Nine impenetrable particles of unequal masses

Point particles of masses 1, 4, 6, 3, 6, 6, 6, 1 and 4 keep that order in a hard box of length 1. H = −Σ(1/mᵢ)∂ᵢ², and ψ vanishes at every contact, so this is a billiard in a 9-simplex. Bound its ground energy E, in units of π².

Bounds are rounded outwards (lower ones down, upper ones up). Percentages come from the printed bounds.

Equal masses m are free fermions with E = 285/m, and adding mass lowers E, so 95/2 ≤ E ≤ 285.

Let s₀, …, s₉ be the gaps. Their product φ is positive, and its local energy Hφ/φ, whose minimum is a lower bound (Barta), is 2/(s₀s₁) + 1/(2s₁s₂) + 1/(3s₂s₃) + 2/(3s₃s₄) + 1/(3s₄s₅) + 1/(3s₅s₆) + 1/(3s₆s₇) + 2/(s₇s₈) + 1/(2s₈s₉). Apply AM–GM with the weights (8, 3, 3, 4, 3, 3, 2, 7, 4)/37. The resulting monomial is least at s = (8, 11, 6, 7, 7, 6, 5, 9, 11, 4)/74, so π²E ≥ 8×37³/(4⁴·5⁵·6¹²·7²¹·8¹⁶·9⁹·11²²·12⁹·16⁴·18⁹)^(1/37), or E ≥ 60.52.

Dropping the kinetic energy of every (k + 1)-th particle turns it into a wall that may stand anywhere. A block between walls costs e/length², and by Hölder the blocks together cost at least (Σ∛e)³. Unequal blocks are triangles and tetrahedra, certified by finite elements. Their e and all cube roots are rounded down.

k | frozen particles | blocks' masses and e | cost
1 | 1, 3, 5, 7, 9 | (4) 1/4; (3) 1/3; (6) 1/6; (1) 1 | (0.629 + 0.693 + 0.550 + 1)³ ≥ 23.68
1 | 2, 4, 6, 8 | (1) 1; (6) 1/6; (6) 1/6; (6) 1/6; (4) 1/4 | (1 + 0.550 + 0.550 + 0.550 + 0.629)³ ≥ 35.25
2 | 1, 4, 7 | (4, 6) 1.031; (6, 6) 5/6; (1, 4) 2.812 | (1.010 + 0.941 + 1.411)³ ≥ 38.00
2 | 2, 5, 8 | (1) 1; (6, 3) 1.214; (6, 6) 5/6; (4) 1/4 | (1 + 1.066 + 0.941 + 0.629)³ ≥ 48.06
2 | 3, 6, 9 | (1, 4) 2.812; (3, 6) 1.214; (6, 1) 2.475 | (1.411 + 1.066 + 1.352)³ ≥ 56.13
3 | 1, 5, 9 | (4, 6, 3) 3.506; (6, 6, 1) 5.220 | (1.519 + 1.734)³ ≥ 34.42
3 | 2, 6 | (1) 1; (6, 3, 6) 2.964; (6, 1, 4) 5.466 | (1 + 1.436 + 1.761)³ ≥ 73.92
3 | 3, 7 | (1, 4) 2.812; (3, 6, 6) 3.054; (1, 4) 2.812 | (1.411 + 1.450 + 1.411)³ ≥ 77.96
3 | 4, 8 | (1, 4, 6) 5.678; (6, 6, 6) 7/3; (4) 1/4 | (1.784 + 1.326 + 0.629)³ ≥ 52.27

Each particle moves in k of its k + 1 rows, so E ≥ 23.68 + 35.25 ≥ 58.93, E ≥ (38.00 + 48.06 + 56.13)/2 ≥ 71.09 and E ≥ (34.42 + 73.92 + 77.96 + 52.27)/3 ≥ 79.52. From above, try Πsᵃ, with a power a for each gap.

gap | adjacent Σ1/m | a | Σ(1/m)/(2a − 1) | mean s
s₀ | 1 | 7/4 | 2/5 | 4.5/38.5 = 0.117
s₁ | 1 + 1/4 = 5/4 | 7/4 | 1/2 | 4.5/38.5 = 0.117
s₂ | 1/4 + 1/6 = 5/12 | 5/4 | 5/18 | 3.5/38.5 = 0.091
s₃ | 1/6 + 1/3 = 1/2 | 5/4 | 1/3 | 3.5/38.5 = 0.091
s₄ | 1/3 + 1/6 = 1/2 | 5/4 | 1/3 | 3.5/38.5 = 0.091
s₅ | 1/6 + 1/6 = 1/3 | 5/4 | 2/9 | 3.5/38.5 = 0.091
s₆ | 1/6 + 1/6 = 1/3 | 5/4 | 2/9 | 3.5/38.5 = 0.091
s₇ | 1/6 + 1 = 7/6 | 7/4 | 7/15 | 4.5/38.5 = 0.117
s₈ | 1 + 1/4 = 5/4 | 7/4 | 1/2 | 4.5/38.5 = 0.117
s₉ | 1/4 | 1 | 1/4 | 3/38.5 = 0.078

With Σ(2a + 1) = 38.5 and the fourth column's sum, Dirichlet's integral gives π²E ≤ 37.5×36.5×(631/180)/4. A polynomial factor improves on it:

degree | terms | E ≤ | excess over 79.52 | time
0 | 1 | 121.6 | 53% | 9 ms
1 | 10 | 119.7 | 51% | 7 ms
2 | 55 | 109.0 | 37% | 10 ms
3 | 220 | 106.5 | 34% | 0.1 s

So 79.52 ≤ E ≤ 106.5, where the lower bound is that of k = 3. The last trial state has the mean gaps (0.116, 0.124, 0.088, 0.093, 0.092, 0.082, 0.082, 0.122, 0.125, 0.076).